Quenched free energy of a disordered frustrated Ising chain

Ising spins ± sit on an infinite chain. A step adds a spin, with weight x if it equals the last one, times y if it differs from the one before that. Steps are independently of type A with (x, y) = (3, 3), B with (x, y) = (2, 2) or C with (x, y) = (1, 6), with probabilities 1/2, 1/4 and 1/4. Bound γ = lim ⟨ln Z⟩/N = −βf per step.

Bounds are rounded outwards (lower ones down, upper ones up), as are the least and greatest ratios below. Gaps come from the printed numbers.

The state is the last two spins, equal or not. From the old state (row) to the new (column), the transfer matrices are A = [3 3; 9 1], B = [2 2; 4 1] and C = [1 6; 6 1].

By Jensen, averaging Z itself bounds γ from above: (1/2)A + (1/4)B + (1/4)C = [9 14; 28 4]/4 has the characteristic polynomial 4λ² − 13λ − 89 and top eigenvalue (13 + 3√177)/8 ≈ 6.61405, so γ ≤ 1.8892. Multiplying each type's matrix by some c > 0 only adds ⟨ln c⟩ to γ, but can improve this annealed bound (Morita). Annealing shifts the types' frequencies to 0.5584, 0.1651 and 0.2765, and c = (3, 5, 3) counters that. It gives [31 46; 92 14]/4, with eigenvalue (45 + 3√1913)/8 ≈ 22.0267, and subtracting (1/2) ln 3 + (1/4) ln 5 + (1/4) ln 3 leaves γ ≤ 1.8660. Such weights on runs of 2 and 3 steps give 1.86554 and 1.865453. From below, ln Z is convex in the entries' logarithms, so each entry may be replaced by its geometric mean: [2.0598 3.2237; 6.6401 1] has eigenvalue 6.1868, and γ ≥ 1.8224.

End the product of matrices with the column e = (3, 4), which doesn't change γ. A step M after the k steps W multiplies Z by a weighted mean of the ratios of WMe's components to We's, whatever came earlier. So the mean logarithms of the least and greatest ratio bound γ.
k = 0: Ae = (21, 31): 7 to 31/4; Be = (14, 16): 4 to 14/3; Ce = (27, 22): 11/2 to 9. So (1/2) ln 7 + (1/4) ln 4 + (1/4) ln(11/2) ≤ γ ≤ (1/2) ln(31/4) + (1/4) ln(14/3) + (1/4) ln 9, or 1.745 ≤ γ ≤ 1.959.
k = 1: AAe = (156, 220): 220/31 to 52/7; ABe = (90, 142): 30/7 to 142/31; ACe = (147, 265): 7 to 265/31; BAe = (104, 115): 115/16 to 52/7; BBe = (60, 72): 30/7 to 9/2; BCe = (98, 130): 7 to 65/8; CAe = (207, 157): 157/22 to 23/3; CBe = (110, 100): 110/27 to 50/11; CCe = (159, 184): 53/9 to 92/11. So 1.818 ≤ γ ≤ 1.918.
k = 2: AAAe = (1128, 1624): 94/13 to 406/55; AABe = (696, 952): 238/55 to 58/13; AACe = (1236, 1588): 397/55 to 103/13; ABAe = (657, 1051): 73/10 to 7.402; ABBe = (396, 612): 306/71 to 22/5; ABCe = (684, 1012): 506/71 to 38/5; ACAe = (1092, 2020): 52/7 to 404/53; ACBe = (630, 1090): 218/53 to 30/7; ACCe = (1029, 1615): 323/53 to 7; BAAe = (752, 844): 94/13 to 844/115; BABe = (464, 502): 502/115 to 58/13; BACe = (824, 853): 853/115 to 103/13; BBAe = (438, 531): 73/10 to 59/8; BBBe = (264, 312): 13/3 to 22/5; BBCe = (456, 522): 29/4 to 38/5; BCAe = (728, 985): 52/7 to 197/26; BCBe = (420, 540): 54/13 to 30/7; BCCe = (686, 820): 82/13 to 7; CAAe = (1476, 1156): 164/23 to 7.364; CABe = (942, 682): 682/157 to 314/69; CACe = (1737, 1147): 7.305 to 193/23; CBAe = (794, 739): 397/55 to 739/100; CBBe = (492, 432): 108/25 to 246/55; CBCe = (878, 718): 359/50 to 439/55; CCAe = (1149, 1399): 383/53 to 7.604; CCBe = (710, 760): 95/23 to 710/159; CCCe = (1263, 1138): 569/92 to 421/53. The unrounded ratios give 1.840 ≤ γ ≤ 1.887.

Gaps are relative to the plain annealed bound's excess over the last row's midpoint, 0.0238.
k | sequences | γ ≥ | γ ≤ | gap | time
2 | 27 | 1.840 | 1.887 | 197% | <0.01 s
3 | 81 | 1.855 | 1.877 | 92% | <0.01 s
4 | 243 | 1.8600 | 1.8701 | 42% | <0.01 s
5 | 729 | 1.8632 | 1.8680 | 20% | <0.01 s
6 | 2,187 | 1.8642 | 1.8665 | 9.7% | 0.02 s
7 | 6,561 | 1.8649 | 1.8660 | 4.6% | 0.04 s
8 | 19,683 | 1.86517 | 1.86565 | 2.0% | 0.1 s
10 | 177,147 | 1.86537 | 1.86548 | 0.46% | 1 s

The periodic chain ABCA = [1269 333; 1767 559] grows at 1.8682 per step, above γ. Long pure stretches, with eigenvalues 2 + 2√7, (3 + √33)/2 and 7, give 1.8487, below γ.